Ground-state bootstrap of a double well coupled to three harmonic modes

On the whole of ℝ⁴, with ħ = 1, H = ½(p_x² + p_y² + p_z² + p_w²) + V and
  V = 0.5(x² − 1)² + (y − x)² + z² + 2x²z² + (w − x)².
Bound the ground energy E₀ on both sides.

Bounds, including derived ones, are rounded outwards (lower ones down, upper ones up). Widths and growth factors come from the printed numbers, and keep two significant digits.

Expanded, V = 0.5x⁴ + 2x²z² + x² − 2xy − 2xw + y² + z² + w² + 0.5. The ground state is invariant under z → −z, (x, y, w) → (−x, −y, −w) and (y, w) → (w, y). The partial derivatives of V are
  V_x = 2x³ + 4xz² + 2x − 2y − 2w
  V_y = −2x + 2y
  V_z = 4x²z + 2z
  V_w = −2x + 2w
Stationarity, ⟨[H, O]⟩ = 0, gives
  O = xp_x: ⟨p_x²⟩ = 2⟨x⁴⟩ + 4⟨x²z²⟩ + 2⟨x²⟩ − 2⟨xy⟩ − 2⟨xw⟩
  O = yp_y: ⟨p_y²⟩ = −2⟨xy⟩ + 2⟨y²⟩
  O = zp_z: ⟨p_z²⟩ = 4⟨x²z²⟩ + 2⟨z²⟩
  O = xp_y − yp_x: −2⟨x³y⟩ − 4⟨xyz²⟩ − 2⟨x²⟩ + 2⟨y²⟩ + 2⟨yw⟩ = 0
  O = xp_w − wp_x: −2⟨x³w⟩ − 4⟨xz²w⟩ − 2⟨x²⟩ + 2⟨yw⟩ + 2⟨w²⟩ = 0
So E₀ = ⟨ε⟩, with ε = 1.5x⁴ + 6x²z² + 2x² − 4xy − 4xw + 2y² + 2z² + 2w² + 0.5.

Every state has ⟨O†O⟩ ≥ 0, and the ground state also has ⟨O†[H, O]⟩ ≥ 0, as O cannot lower its energy. For O = ∂_x + W, with a polynomial W, these are ⟨P⟩ ≥ 0 and ⟨N⟩ ≥ 0, where
  P = xV_x + W² − W_x, N = ½V_xx − 2WV_x + 0.5|∇W|², and likewise in the other variables.

From below:
  O = ∂_x + 1.7x − 0.7y − 0.7w: P₁ = 2x⁴ + 4x²z² + 4.89x² − 4.38xy − 4.38xw + 0.49y² + 0.98yw + 0.49w² − 1.7
  O = ∂_y − 0.7x + 1.1y − 0.2w: P₂ = 0.49x² − 3.54xy + 0.28xw + 3.21y² − 0.44yw + 0.04w² − 1.1
  O = ∂_z + 1.4z: P₃ = 4x²z² + 3.96z² − 1.4
  O = ∂_w − 0.7x − 0.2y + 1.1w: P₄ = 0.49x² + 0.28xy − 3.54xw + 0.04y² − 0.44yw + 3.21w² − 1.1
  ε − 0.5P₁ − 0.5P₂ − 0.5P₃ − 0.5P₄ = 0.5x⁴ + 2x²z² − 0.935x² − 0.18xy − 0.18xw + 0.13y² − 0.05yw + 0.02z² + 0.13w² + 3.15
This equals 2.53 + 0.02z² + 2x²z² + Σ vᵀGv, where the positive pivots of G's Gaussian elimination show that it is a sum of squares:
  v = (x², 1), G = [0.5, −0.5475; −0.5475, 0.62], pivots ≈ 0.50, 0.020
  v = (w, y, x), G = [0.13, −0.025, −0.09; −0.025, 0.13, −0.09; −0.09, −0.09, 0.16], pivots ≈ 0.13, 0.13, 0.0057
Hence E₀ ≥ 2.53.

Give weight 1 to x and z and weight 2 to y, w and each momentum. Both conditions, for all O up to a total weight, and stationarity, for products of two such O, form a semidefinite program in the moments. Its least and greatest ⟨H⟩ bound E₀, and its duals are checked exactly. The width between the bounds is relative to the zero-point energy, E₀ − min V ≈ 3.33.

constraints | free moments | lower | upper | width | seconds
⟨V⟩ with position moments only | 8 | 0 | none | — | 0.09
weight 2, without ⟨O†[H, O]⟩ ≥ 0 | 8 | 2.68 | none | — | 0.1
weight 2 (12 operators) | 8 | 2.68 | 4.00 | 0.40 | 0.2
weight 3 (28 operators) | 26 | 3.314 | 3.421 | 0.032 | 0.3
weight 4 (72 operators) | 54 | 3.32612 | 3.3275 | 4.1×10⁻⁴ | 2
weight 5 (144 operators) | 141 | 3.3262766 | 3.326303 | 7.9×10⁻⁶ | 12
weight 6 (300 operators) | 247 | 3.32627932 | 3.32627936 | 1.2×10⁻⁸ | 150

Trial states give E₀ ≤ 3.62 (Hartree product) and E₀ ≤ 3.32627936 (15 oscillator states a variable). The bootstrap's upper bound passes the first at weight 3.

With constraints left out at weight 4, each bound's distance from the opposite end of the best interval, [3.32627932, 3.32627936], grows by the factor in brackets:

restriction | lower | upper
momenta appear in no product | 3.304 (×140) | 3.73 (×330)
no product of two momenta | 3.3245 (×11) | 3.3310 (×3.9)
⟨O†O⟩ only without momenta | 2.76 (×3600) | 3.421 (×78)
⟨O†[H, O]⟩ ≥ 0 only to weight 3, stationarity kept | 3.314 (×77) | 3.421 (×78)
⟨O†O⟩ only to weight 3 | 3.3230 (×21) | 3.350 (×19)

The same constraints bound other means. The further columns are uncertified.

mean of | certified at weight 4 | a loose optimum at weight 2, without ⟨O†[H, O]⟩ ≥ 0 | Hartree product state
x² | [0.3936, 0.3966] | 1.049 | 0.24
y² | [0.5466, 0.5495] | 1.15 | 0.35
z² | [0.27599, 0.27691] | 0.35 | 0.29
xy | [0.2341, 0.2370] | 0.86 | 0 within 10⁻⁴
z²w² | [0.14312, 0.14362] | not fixed | 0.10
yw | [0.1931, 0.1959] | 0.80 | 0 within 10⁻⁴
x⁴ | [0.4129, 0.4160] | 1.099 | 0.16
p_x² | [1.0459, 1.0473] | 0.86 | 1.06

The loose optimum has ⟨x⁴⟩/⟨x²⟩² = 1.00, as if |x| took a single value, while the true ratio is in [2.625, 2.686]. The variance of z is at least 0.275, so the dipole sum rule makes its polarizability at least 4 × 0.275² ≥ 0.302. The harmonic approximation min V + ½Σω, with min V ≈ 0 and ω ≈ 0.94, 1.41, 2.45, 3.02, gives 3.91, which is provably too high.